The bottom of a frustrated band on an infinite decorated chain of four sites per cell

The operator cᵢ† puts a particle on site i. H is the sum of h over all shifts of the site numbers by multiples of 4. Enclose the lowest one-particle energy E₀ for
  (a) h = (−c₁†c₃ − 2c₁†c₄ − 2c₁†c₅ − c₂†c₃ + 2c₂†c₅ + 2c₃†c₄ − 2c₃†c₅ − c₃†c₆ + h.c.) + c₁†c₁ + c₂†c₂
  (b) h = (−2c₁†c₃ + c₁†c₄ − 2c₁†c₅ − 2c₂†c₃ + c₂†c₅ + c₃†c₄ + c₃†c₅ + c₃†c₆ + h.c.) + 2c₁†c₁ + 2c₂†c₂ + 2c₃†c₃
  (c) h = (−2c₁†c₃ − 2c₁†c₄ − 2c₁†c₅ − 2c₂†c₃ + c₂†c₅ − c₃†c₄ + c₃†c₅ + c₃†c₆ + h.c.) + c₁†c₁ + 2c₂†c₂ + 2c₄†c₄
  (d) h = (−c₁†c₃ − c₁†c₄ − c₁†c₅ + c₂†c₃ − c₂†c₅ − c₃†c₄ − c₃†c₅ + c₃†c₆ + h.c.)

Bounds are rounded outwards (lower ones down, upper ones up). Percentages come from the rounded numbers as printed.

(a) For amplitudes that gain a phase z = exp(ik) per cell, H becomes
  [1 − 2z − 2z⁻¹, 2z⁻¹, −1 − 2z⁻¹, −2]
  [2z, 1, −1 − z⁻¹, 0]
  [−1 − 2z, −1 − z, 0, 2]
  [−2, 0, 2, 0]
Making every hopping negative can only lower E₀, as replacing ψ by |ψ| shows. The least ratio Hψ/ψ of any positive ψ is then a lower bound (Barta). With all hoppings negative and z = 1, (7, 3, 5, 4) goes to (−50, −21, −35, −24), so E₀ ≥ −50/7 ≥ −7.15.

With the true signs, and x = cos k in [−1, 1], the leading minors of H + 5.2 are
  −4x + 6.2 ≥ 2.2, least at x = 1
  −24.8x + 34.44 ≥ 9.64, least at x = 1
  16x² − 146.16x + 139.688 ≥ 9.528, least at x = 1
  51.2x² − 569.632x + 533.2576 ≥ 14.8256, least at x = 1
The last is never negative and the others are positive, so by Sylvester's criterion E₀ ≥ −5.2. But det(H + 5.1) = 49.6x² − 532.104x + 481.9421 is −0.5619 at x = 1, so a level lies below −5.1.

Hence −5.2 ≤ E₀ ≤ −5.1, a gap of 1.8% of the upper bound's depth below the spectrum's mean (at 1/2). Numerically (uncertified) E₀ ≈ −5.1039, so the lower bound has 96% of the slack.

(b) Now H(z) is
  [2 − 2z − 2z⁻¹, z⁻¹, −2 + z⁻¹, 1]
  [z, 2, −2 + z⁻¹, 0]
  [−2 + z, −2 + z, 2, 1]
  [1, 0, 1, 0]
With all hoppings negative and z = 1, (9, 4, 6, 3) goes to (−43, −19, −30, −15), so E₀ ≥ −5.

With the true signs, the leading minors of H + 2.9 are
  −4x + 4.9 ≥ 0.9, least at x = 1
  −19.6x + 23.01 ≥ 3.41, least at x = 1
  −24x² − 26.84x + 63.749 ≥ 12.909, least at x = 1
  −73.6x² − 48.436x + 125.2521 ≥ 3.2161, least at x = 1
So E₀ ≥ −2.9. But det(H + 2.8) = −71.2x² − 37.728x + 104.5376 is −4.3904 at x = 1, so a level lies below −2.8.

Hence −2.9 ≤ E₀ ≤ −2.8, a gap of 2.3% of the upper bound's depth below the spectrum's mean (at 3/2). Numerically E₀ ≈ −2.8595, so the upper bound has 60% of the slack.

(c) Now H(z) is
  [1 − 2z − 2z⁻¹, z⁻¹, −2 + z⁻¹, −2]
  [z, 2, −2 + z⁻¹, 0]
  [−2 + z, −2 + z, 0, −1]
  [−2, 0, −1, 2]
With all hoppings negative and z = 1, (9, 4, 7, 3) goes to (−58, −22, −42, −19), so E₀ ≥ −58/9 ≥ −6.45.

With the true signs, the leading minors of H + 4.2 are
  −4x + 5.2 ≥ 1.2, least at x = 1
  −24.8x + 31.24 ≥ 6.44, least at x = 1
  −24x² − 28.56x + 74.208 ≥ 21.648, least at x = 1
  −156.8x² − 135.472x + 299.0896 ≥ 6.8176, least at x = 1
So E₀ ≥ −4.2. But det(H + 4.1) = −154.4x² − 113.164x + 256.5011 is −11.0629 at x = 1, so a level lies below −4.1.

Hence −4.2 ≤ E₀ ≤ −4.1, a gap of 1.9% of the upper bound's depth below the spectrum's mean (at 5/4). Numerically E₀ ≈ −4.1632, so the upper bound has 63% of the slack.

(d) Now H(z) is
  [−z − z⁻¹, −z⁻¹, −1 − z⁻¹, −1]
  [−z, 0, 1 + z⁻¹, 0]
  [−1 − z, 1 + z, 0, −1]
  [−1, 0, −1, 0]
With all hoppings negative and z = 1, (5, 3, 4, 2) goes to (−23, −13, −18, −9), so E₀ ≥ −23/5 = −4.6.

With the true signs, the leading minors of H + 3.8 are
  −2x + 3.8 ≥ 1.8, least at x = 1
  −7.6x + 13.44 ≥ 5.84, least at x = 1
  8x² − 36.08x + 35.872 ≥ 7.792, least at x = 1
  34.4x² − 133.104x + 100.8336 ≥ 2.1296, least at x = 1
So E₀ ≥ −3.8. But det(H + 3.7) = 33.6x² − 122.466x + 85.1861 is −3.6799 at x = 1, so a level lies below −3.7.

Hence −3.8 ≤ E₀ ≤ −3.7, a gap of 2.7% of the upper bound's depth below the spectrum's mean (at 0). Numerically E₀ ≈ −3.7653, so the upper bound has 65% of the slack.